Moment hierarchy for a Kitaev-type model in a field on a 1/4-depleted square lattice, K = (−1, −1, −1, −1), h = 0.2

Spins 1/2 with Pauli matrices σ = (X, Y, Z) sit on an infinite square lattice with 1/4 of its sites removed. Its 2D cell has six sites (A1 to A4, B1, B2), and A4(0,−1) is A4 shifted by (0,−1) cells. Each cell's nine bonds form four symmetry classes:
class 1, K₁ = −1: x-bonds A1–A4(0,−1), A2–A3(−1,0) (making dimers)
class 2, K₂ = −1: y-bond A1–A2; z-bond A3–A4 (making dimers)
class 3, K₃ = −1: x-bond B1–B2 (making dimers)
class 4, K₄ = −1: y-bonds A3–B2, A4–B1; z-bonds A1–B2, A2–B1 (making three-site paths)
H = Σ K σᵞᵢσᵞⱼ − h Σ (Xᵢ + Yᵢ + Zᵢ) counts each bond once, with h = 0.2. Here γ is the bond's own axis. Bound the ground-state energy per site, e.

Bounds and proved ranges are rounded outwards (lower ends down, upper ends up), and the levels in the term-by-term sum down. Gaps and percentages come from the printed numbers.

Let k₁, k₂, k₃, k₄ be the means of ⟨σᵞσᵞ⟩ over each class and m(A), m(B) those of ⟨X + Y + Z⟩ over each letter's sites. Then e = −(1/3)k₁ − (1/3)k₂ − (1/6)k₃ − (2/3)k₄ − (2/15)m(A) − (1/15)m(B). A symmetry that permutes the bonds' axes permutes X, Y and Z with them, by a rotation that includes time reversal if the permutation is odd. One bond is diagonal in Bell states, with levels 1, 1, −1, −1. X + Y + Z is ±√3. Term by term, e ≥ −(3/2) × 1 − 0.3465 = −1.8465.

Any state bounds e from above. These repeat a unit along the given cell vectors, perhaps with commuting or disjoint gates on top, so that interval arithmetic can evaluate them on the infinite lattice.
optimized unit | repeated by | e ≤
six unentangled spins | (1,0) (0,1) | −0.8464
six spins with 9 commuting gates exp(−iθSᶻSᶻ), one a bond, in local axes | (1,0) (0,1) | −0.9893
one 12-site cluster | (1,1) (1,−1) | −0.9931
one 12-site cluster joined by three 4-site gates | (1,1) (1,−1) | −1.0115

The matrix ⟨P†Q⟩ over any list of operators is positive semidefinite in every state. A ground state averaged over symmetries keeps its energy, so entries can be equated under translations and 4 point operations. Optimizing over the remaining entries, or moments, is a semidefinite program, whose dual certificate is verified in interval arithmetic. Lists are centred on A1 and B1, with 1 included, and reach is the sum of an operator's sites' distances from the centre, in bonds. For example, with A1, A4(0,−1), A2, B2 as sites 0 to 3, the matrix's real part includes
P \ Q | X₀ | X₁ | iY₀ | iY₀Z₃ | iZ₀Y₂
X₀ | 1 | k₁ | −⟨Z₀⟩ | −k₄ | k₂
X₁ | k₁ | 1 | 0 | 0 | 0
iY₀ | −⟨Z₀⟩ | 0 | 1 | ⟨Z₃⟩ | 0
iY₀Z₃ | −k₄ | 0 | ⟨Z₃⟩ | 1 | 0
iZ₀Y₂ | k₂ | 0 | 0 | 0 | 1

rung | operators added (how many at each centre) | moments | e ≥ | relative gap to −1.0115 | seconds
1 | X, Y, Z to reach 1 (12+12); H's own bond strings to reach 1 (3+3) | 95 | −1.0564 | 4.4% | <0.1
2 | X, Y, Z to reach 2 (27+24); H's own bond strings to reach 5 (18+15) | 454 | −1.0531 | 4.1% | 0.2
3 | other Pauli strings on bonds to reach 1 (24+24) | 1136 | −1.0340 | 2.2% | 0.9
4 | X, Y, Z to reach 3 (48+42); H's own bond strings to reach 7 (30+27); other Pauli strings on bonds to reach 3 (72+72) | 4492 | −1.0252 | 1.4% | 24

Starting from rung 3's −1.0340, each group of operators is either dropped or extended by one shell, and the extensions' gains were used to choose rung 4:
operators | e ≥ if dropped | next reach (how many) | moments | e ≥ if extended
X, Y, Z | −1.0592 | 3 (48+42) | 1864 | −1.0321
H's own bond strings | −1.0406 | 7 (30+27) | 1556 | −1.0335
other Pauli strings on bonds | −1.0531 | 3 (72+72) | 3018 | −1.0265
products of spins two steps apart | absent | 2 (72+63) | 3182 | −1.0269
Dropping X, Y, Z costs most, 0.0252 or 112% of that rung's gap. Of the extensions that were run, that of other Pauli strings on bonds gains most, 0.0075 or 33% of that rung's gap.

Rung 4 raises the −1.8465 found by hand to −1.0252, with a separate certificate that isn't printed. So −1.0252 ≤ e ≤ −1.0115, which is 0.1651 to 0.1788 below the unentangled state's −0.8464. Diagonalizing 12 sites with periods (1,1) (1,−1) gives an uncertified −1.0164. Minimizing and maximizing a mean under rung 3 and e ≤ −1.0115 bounds it too.
symmetry-averaged mean | rung 4, uncertified | best trial state | proved range
k₁ | 0.504 | 0.466 | 0.284 to 0.717
k₂ | 0.507 | 0.488 | 0.282 to 0.720
k₃ | 0.511 | 0.496 | not run
k₄ | 0.506 | 0.485 | not run
m(A) | 1.331 | 1.451 | not run
m(B) | 1.322 | 1.413 | 0.765 to 1.616

At other values of h, rung 3 and a state with commuting gates, its repeating unit and angles chosen afresh for each row, give these bounds, beside some of the rung's uncertified means:
h | e ≥ | e ≤ | relative gap | m(A) | m(B)
0 | −0.8661 | −0.7204 | 20% | 0.00 | 0.00
0.4 | −1.3234 | −1.3052 | 1.4% | 1.54 | 1.54
0.6 | −1.6405 | −1.6314 | 0.56% | 1.62 | 1.62
1 | −2.3026 | −2.2994 | 0.14% | 1.68 | 1.68